Sharing the kinetic energy among the terms of the potential −2/√r + r³

In the continuum in three dimensions, H = −∇² + V(r) (ħ = 1, mass ½), with V(r) = −2/√r + r³. Bound the lowest level E for ℓ = 1, ℓ = 3 and ℓ = 5 by splitting H into two one-term problems. Errors, in brackets, are relative to the kinetic energy.

Bounds are rounded outwards (lower ones down, upper ones up), and the scaled levels ε are rounded down. Errors come from the printed numbers.

Give each term a share x of T = −∇². The lowest level of a sum is at least the sum of the lowest levels, which by scaling are 2^(4/3) ε/x^(1/3) for −2/√r and x^(3/5) ε for r³. Each ε is the level for coefficients of unit size. It depends on λ, where the centrifugal term is (λ² − ¼)/r². Validated node counts bound ε from below. The best shares make ⟨T⟩ equal in the pieces' own ground states. Next, λ²/r² can have its own shares y, so that a piece's kinetic part is proportional to x(−d²/dr² − 1/(4r²)) + yλ²/r², and its own λ is λ√(y/x). The best y make the pieces agree on ⟨1/r²⟩ too. Moments are uncertified, as is a piece's slack, which is its energy in the true state minus its lowest level. Errors are measured from the middle of the true level's interval.

For ℓ = 1, λ = 1.5, and the true level has 4.30591 < E < 4.30592, ⟨T⟩ ≈ 3.91 and ⟨1/r²⟩ ≈ 1.03. With ε = −0.286611 and 6.19185, equal shares give −0.910 + 4.085, or E ≥ 3.17 (29%), and ⟨T⟩ ≈ 0.607 and 4.90. Shares 0.123 and 0.877 give −1.4522 + 5.7230, or E ≥ 4.270 (0.92%), with ⟨T⟩ ≈ 3.94 and 3.92, and ⟨1/r²⟩ ≈ 1.24 and 1.00. With both kinds of share:
term | x | y | own λ | ε | level | ⟨1/r²⟩ | share of slack
−2/√r | 0.059 | 0.165 | 2.5085 | −0.221107 | −1.43117 | 1.03 | 93%
r³ | 0.941 | 0.835 | 1.4130 | 5.94384 | 5.73087 | 1.03 | 7%
This sums to E ≥ 4.2997 (0.16%), so y removes 83% of the error. The radial function r exp(−½(r/b)²) has ⟨H⟩ ≈ 2.5/b² − 1.70461/√b + 4.51352b³. At b = 0.798 that is 3.92585 − 1.90820 + 2.29363, so E ≤ 4.3113 (0.14%). The radial function r exp(−½(r/b)^2.1) has ⟨H⟩ ≈ 2.762372/b² − 1.74267/√b + 3.86989b³. At b = 0.84 that is 3.91493 − 1.90141 + 2.29370, so E ≤ 4.3073 (0.035%).

For ℓ = 3, λ = 3.5, and the true level has 10.663211 < E < 10.663212, ⟨T⟩ ≈ 7.53 and ⟨1/r²⟩ ≈ 0.469. With ε = −0.184006 and 12.2734, equal shares give −0.584 + 8.097, or E ≥ 7.51 (42%), and ⟨T⟩ ≈ 0.389 and 9.72. Shares 0.0542 and 0.9458 give −1.2252 + 11.8698, or E ≥ 10.644 (0.26%), with ⟨T⟩ ≈ 7.54 and 7.53, and ⟨1/r²⟩ ≈ 0.523 and 0.467. With both kinds of share:
term | x | y | own λ | ε | level | ⟨1/r²⟩
−2/√r | 0.021 | 0.0638 | 6.1005 | −0.132754 | −1.21250 | 0.470
r³ | 0.979 | 0.9362 | 3.4226 | 12.0265 | 11.87432 | 0.469
This sums to E ≥ 10.6618 (0.019%), so y removes 93% of the error. The radial function r³ exp(−½(r/b)^2.2) has ⟨H⟩ ≈ 5.691701/b² − 1.5055771/√b + 7.225917b³. At b = 0.869 that is 7.537070 − 1.615077 + 4.741899, so E ≤ 10.66390 (0.0091%).

For ℓ = 5, λ = 5.5, and the true level has 17.441253 < E < 17.441254, ⟨T⟩ ≈ 11.5 and ⟨1/r²⟩ ≈ 0.317. With ε = −0.141309 and 18.9161, equal shares give −0.45 + 12.48, or E ≥ 12.0 (47%), and ⟨T⟩ ≈ 0.299 and 15.0. Shares 0.0324 and 0.9676 give −1.1169 + 18.5460, or E ≥ 17.429 (0.11%), with ⟨T⟩ ≈ 11.5 and 11.5, and ⟨1/r²⟩ ≈ 0.342 and 0.316. With both kinds of share:
term | x | y | own λ | ε | level | ⟨1/r²⟩
−2/√r | 0.011 | 0.0363 | 9.9912 | −0.0978851 | −1.109070 | 0.317
r³ | 0.989 | 0.9637 | 5.4292 | 18.6732 | 18.549684 | 0.317
This sums to E ≥ 17.44061 (0.0056%), so y removes 95% of the error. The radial function r⁵ exp(−½(r/b)^2.2) has ⟨H⟩ ≈ 8.471673/b² − 1.36889/√b + 11.734104b³. At b = 0.858 that is 11.507861 − 1.477831 + 7.411597, so E ≤ 17.44163 (0.0033%).